The magnetization curve of the spin-1 XXZ two-leg ladder

Each cell n ∈ ℤ has spins aₙ and bₙ of length 1 (ħ = 1), and

H = H₀ − h Sᶻ_total, with H₀ = Σₙ [aˣₙaˣₙ₊₁ + aʸₙaʸₙ₊₁ + bˣₙbˣₙ₊₁ + bʸₙbʸₙ₊₁ + 2 (aᶻₙaᶻₙ₊₁ + bᶻₙbᶻₙ₊₁) + 1.5 (aˣₙbˣₙ + aʸₙbʸₙ) + 3 aᶻₙbᶻₙ].

Bound M, the ground state's Sᶻ per cell, for h ≥ 0.

Bounds on energies, M and h are rounded outwards (lower ones down, upper ones up). Widths come from the printed bounds.

Let e(h) be the ground-state energy per cell. At h = 5, the translates of

K = aˣ₁aˣ₂ + aʸ₁aʸ₂ + bˣ₁bˣ₂ + bʸ₁bʸ₂ + 2 aᶻ₁aᶻ₂ + 2 bᶻ₁bᶻ₂ + 0.75 (aˣ₁bˣ₁ + aʸ₁bʸ₁) + 0.75 (aˣ₂bˣ₂ + aʸ₂bʸ₂) + 1.5 aᶻ₁bᶻ₁ + 1.5 aᶻ₂bᶻ₂ − 2.5 aᶻ₁ − 2.5 aᶻ₂ − 2.5 bᶻ₁ − 2.5 bᶻ₂

add up to H. The lowest sectors of K begin at −7.754 for total Sᶻ = 0 (19 states), −7.7804 for 1 (16), −7.298 for 2 (10) and −5.75 for 3 (4). So e(5) ≥ −7.781.

Below, L ≤ e comes in the same way from clusters of up to six spins, with the best added operator that cancels between translates. These are separate certificates, which are not printed, and L(5) = −7.396 improves on the bound from K. A matrix-product state with ⟨H₀⟩ ≤ ε and magnetization m (both rounded safely) gives e ≤ U = ε − hm, rounded up. Reversing all spins shows that M ≥ 0 for h > 0. A ground state at h is a trial state at h′, so (h′ − h)M ≤ U(h) − L(h′), and the best h′ on each side gives the last column. A cluster certificate proves M = 2 for h > 10.501.

h | ε | m | U | L | proved M
0 | −7.386 | 0 | −7.386 | −7.3948 | within ±0.0020
1 | −7.386 | 0 | −7.386 | −7.3948 | 0 to 0.0025
2 | −7.386 | 0 | −7.386 | −7.3949 | 0 to 0.0034
3 | −7.386 | 0 | −7.386 | −7.395 | 0 to 0.0050
4 | −7.386 | 0 | −7.386 | −7.3952 | 0 to 0.010
5 | −7.386 | 0 | −7.386 | −7.396 | 0 to 0.54
6 | −2.5589 | 0.869 | −7.7729 | −7.917 | 0.37 to 1.14
7 | −1.0008 | 1.1091 | −8.7645 | −8.909 | 0.84 to 1.38
8 | 0.6586 | 1.3305 | −9.9854 | −10.139 | 1.07 to 1.53
9 | 2.4846 | 1.5454 | −11.424 | −11.511 | 1.28 to 1.75
10 | 4.5815 | 1.7658 | −13.0765 | −13.167 | 1.56 to 1.93
11 | 7 | 2 | −15 | −15 | 2

The trial energy −7.386 exceeds L(5) by at most 0.01, so M ≤ 0.01/(5 − h) below 5. For 0 < h ≤ 3.75, this keeps M within 0 to 0.0080. The trial state at h = 0 has, averaged over n, ⟨aˣₙaˣₙ₊₁ + aʸₙaʸₙ₊₁⟩ = −0.183, ⟨bˣₙbˣₙ₊₁ + bʸₙbʸₙ₊₁⟩ = −0.183, ⟨aᶻₙaᶻₙ₊₁⟩ = −0.934, ⟨bᶻₙbᶻₙ₊₁⟩ = −0.934, ⟨aˣₙbˣₙ + aʸₙbʸₙ⟩ = −0.293 and ⟨aᶻₙbᶻₙ⟩ = −0.948.

At h = 3, the rows 0 and 5 give (−7.3948 + 7.386)/3 ≤ M ≤ (−7.386 + 7.396)/2. That interval depends on the cluster (a run of sites in the order a₁, b₁, a₂, …) as follows.

best of up to three clusters of each length, by the sum of both L | L(0) | L(5) | M(3) | width, as a part of saturation | time
a₁…b₂ | −7.754 | −7.781 | 0 to 0.20 | 10% | 0.2 s
a₁…a₃ | −7.456 | −7.52 | 0 to 0.067 | 3.4% | 0.5 s
first table (up to 6 spins) | −7.3948 | −7.396 | 0 to 0.0050 | 0.25% | 2 s

The rounded table can't prove an exactly flat plateau, but it limits how wide one can be. A state of magnetization M has ⟨H₀⟩ ≥ L + hM for every row of the first table. To be a ground state it must lie at or below every trial energy, which is possible only between the fields listed here for chosen values of M.

M | ⟨H₀⟩ ≥ | lowest h | highest h
0 | −7.3948 | 0 | (−2.5589 + 7.3948)/0.869 ≤ 5.57
1 | −1.909 | (−1.909 + 7.386)/1 ≥ 5.47 | (0.6586 + 1.909)/(1.3305 − 1) ≤ 7.77